A particle in a polyiamond of 38 triangles

▲A ·· ▲B ▼C ▲D ▼E ▲F ▼G ▲H ··
▼I ▲J ▼K ▲L ▼M ▲N ▼O ▲P ▼Q ··
▲R ▼S ▲T ▼U ▲V ▼W ▲X ▼Y ▲Z ··
▼a ▲b ▼c ▲d ▼e ▲f ▼g ▲h ▼i ▲j
·· ·· ▲k ▼l ·· ·· ·· ·· ·· ··

These equilateral triangles of side 1 are joined along their common edges. Bound the lowest eigenvalue λ₁ of the continuum −∇² with hard walls. How much must be known about the higher levels?

Bounds are rounded outwards (lower ones down, upper ones up), and the tabulated levels μ are rounded down and Ritz values up. Gaps come from the printed bounds.

The area is 19√3/2, so Faber–Krahn gives λ₁ ≥ 1.104. Along the three lattice directions, chord lengths ℓ are at most (5, 5, 4) in N, O, V, W, d and e; (5, 4, 4) in F, J, K, L, M, P, S, T, U, X, Y, c, f and g; (4, 4, 4) in B, C, D and E. Each chord costs at least π²/ℓ², |∇ψ|² is 2/3 of the three squared derivatives' sum, and no triangle, listed or not, has a smaller Σ1/ℓ² than the first, so λ₁ ≥ (2π²/3)(1/25 + 1/25 + 1/16) ≥ 0.9376.

Crouzeix–Raviart functions are linear on each triangle and match only at edge midpoints. Their lowest level μ obeys μu = 16u − 4s, where s sums u over the other edges of an edge's two triangles. By Collatz–Wielandt, the largest s/u for any positive u on the 47 inner edges bounds μ from below:

edge | u | s | s/u ≤
AI | 8 | 29 | 3.625
BC | 20 | 39 + 34 = 73 | 3.650
BK | 39 | 20 + 51 + 73 = 144 | 3.693
CD | 34 | 20 + 36 + 67 = 123 | 3.618
DE | 36 | 34 + 67 + 32 = 133 | 3.695
DM | 67 | 34 + 36 + 87 + 90 = 247 | 3.687
EF | 32 | 36 + 27 + 55 = 118 | 3.688
FG | 27 | 32 + 55 + 11 = 98 | 3.630
FO | 55 | 32 + 27 + 82 + 61 = 202 | 3.673
GH | 11 | 27 + 13 = 40 | 3.637
HQ | 13 | 11 + 35 = 46 | 3.539
IJ | 29 | 8 + 51 + 47 = 106 | 3.656
JK | 51 | 39 + 29 + 47 + 73 = 188 | 3.687
JS | 47 | 29 + 51 + 33 + 61 = 174 | 3.703
KL | 73 | 39 + 51 + 87 + 92 = 269 | 3.685
LM | 87 | 67 + 73 + 92 + 90 = 322 | 3.702
LU | 92 | 73 + 87 + 84 + 96 = 340 | 3.696
MN | 90 | 67 + 87 + 82 + 96 = 332 | 3.689
NO | 82 | 55 + 90 + 96 + 61 = 302 | 3.683
NW | 96 | 90 + 82 + 97 + 86 = 355 | 3.698
OP | 61 | 55 + 82 + 35 + 54 = 226 | 3.705
PQ | 35 | 13 + 61 + 54 = 128 | 3.658
PY | 54 | 61 + 35 + 64 + 37 = 197 | 3.649
RS | 33 | 47 + 13 + 61 = 121 | 3.667
Ra | 13 | 33 + 13 = 46 | 3.539
ST | 61 | 47 + 33 + 84 + 62 = 226 | 3.705
TU | 84 | 92 + 61 + 62 + 96 = 311 | 3.703
Tc | 62 | 61 + 84 + 34 + 50 = 229 | 3.694
UV | 96 | 92 + 84 + 97 + 81 = 354 | 3.688
VW | 97 | 96 + 96 + 81 + 86 = 359 | 3.702
Ve | 81 | 96 + 97 + 57 + 48 = 298 | 3.680
WX | 86 | 96 + 97 + 64 + 60 = 317 | 3.687
XY | 64 | 54 + 86 + 60 + 37 = 237 | 3.704
Xg | 60 | 86 + 64 + 38 + 31 = 219 | 3.650
YZ | 37 | 54 + 64 + 17 = 135 | 3.649
Zi | 17 | 37 + 16 + 9 = 62 | 3.648
ab | 13 | 13 + 34 = 47 | 3.616
bc | 34 | 62 + 13 + 50 = 125 | 3.677
cd | 50 | 62 + 34 + 57 + 32 = 185 | 3.700
de | 57 | 81 + 50 + 32 + 48 = 211 | 3.702
dl | 32 | 50 + 57 + 9 = 116 | 3.625
ef | 48 | 81 + 57 + 38 = 176 | 3.667
fg | 38 | 60 + 48 + 31 = 139 | 3.658
gh | 31 | 60 + 38 + 16 = 114 | 3.678
hi | 16 | 17 + 31 + 9 = 57 | 3.563
ij | 9 | 17 + 16 = 33 | 3.667
kl | 9 | 32 | 3.556

So μ ≥ 16 − 4×226/61 = 72/61, from OP and ST. Liu's bound 1/λ₁ ≤ 1/μ + (0.1893h)² allows for what such functions miss on triangles of side h. With h = 1 it gives λ₁ ≥ 1.132. From above, take a continuous piecewise linear ψ with these values on the lattice with h = 1/2, where dots lie on the wall:

     ·       ·   ·   ·   ·   ·   ·   ·
   ·   ·   ·   5   7   7   7   5   3   ·
 ·   1   ·   7  11  14  13  11   7   3   ·
   ·   3   8  14  17  18  16  12   6   ·
     ·   7  13  18  20  19  16   9   ·
   ·   5  11  15  18  19  17  12   6   ·
 ·   3   7  11  14  15  14  11   7   3   ·
   ·   3   5   8   9   8   7   5   3   1   ·
     ·   ·   ·   3   ·   ·   ·   ·   ·   ·   ·
           ·   1   ·
         ·   ·   ·

With Σψ² = 6716 and Σψψ′ = 18402 over neighbouring pairs, λ₁ ≤ 32(20148 − 18402)/(20148 + 18402) ≤ 1.450. On finer meshes, the same two methods give:

h | edges | μ | lower | upper | gap/upper | time
1/2 | 208 | 1.329 | 1.313 | 1.439 | 8.8% | 20 ms
1/4 | 872 | 1.3572 | 1.353 | 1.395 | 3.0% | 30 ms
1/8 | 3568 | 1.3674 | 1.366 | 1.382 | 1.2% | 80 ms
1/16 | 14432 | 1.3712 | 1.3709 | 1.3764 | 0.40% | 1.0 s (also bounding λ₂ to λ₅)

The finest mesh also proves λ₂ ≥ ρ = 2.98. For a normalized trial state u of energy Λ < ρ and a field σ with div σ = −Λu, let η² = ∫|σ − ∇u|². Lehmann–Goerisch gives 1/λ₁ ≤ 1/Λ + ρη²/(Λ²(ρ − Λ)).

degree | triangles | η² | lower | upper Λ | gap/upper | time
2 | 152 | 0.0093 | 1.363 | 1.381 | 1.3% | 20 ms
4 | 152 | 0.00215 | 1.3709 | 1.37496 | 0.30% | 30 ms
2 | 268, graded | 0.00135 | 1.3723 | 1.3749 | 0.19% | 20 ms
4 | 384, graded | 1.05×10⁻⁵ | 1.373596 | 1.3736161 | 0.0015% | 70 ms

Keep degree 4 without grading, whose lowest Ritz values are 1.3750, 2.992, 3.826 and 5.289. With n states, ρ must bound level n + 1 and exceed the n-th of these.

n | source of ρ | ρ | λ₁ ≥ | gap/1.3750
1 | two equal discs (Krahn–Szegő) | 2.20 | 1.3692 | 0.42%
1 | h = 1/2 | 2.78 | 1.3707 | 0.31%
1 | h = 1/4 | 2.92 | 1.3709 | 0.30%
1 | h = 1/16 | 2.98 | 1.3709 | 0.30%
2 | h = 1/16 | 3.81 | 1.3715 | 0.25%
4 | h = 1/16 | 5.76 | 1.3721 | 0.21%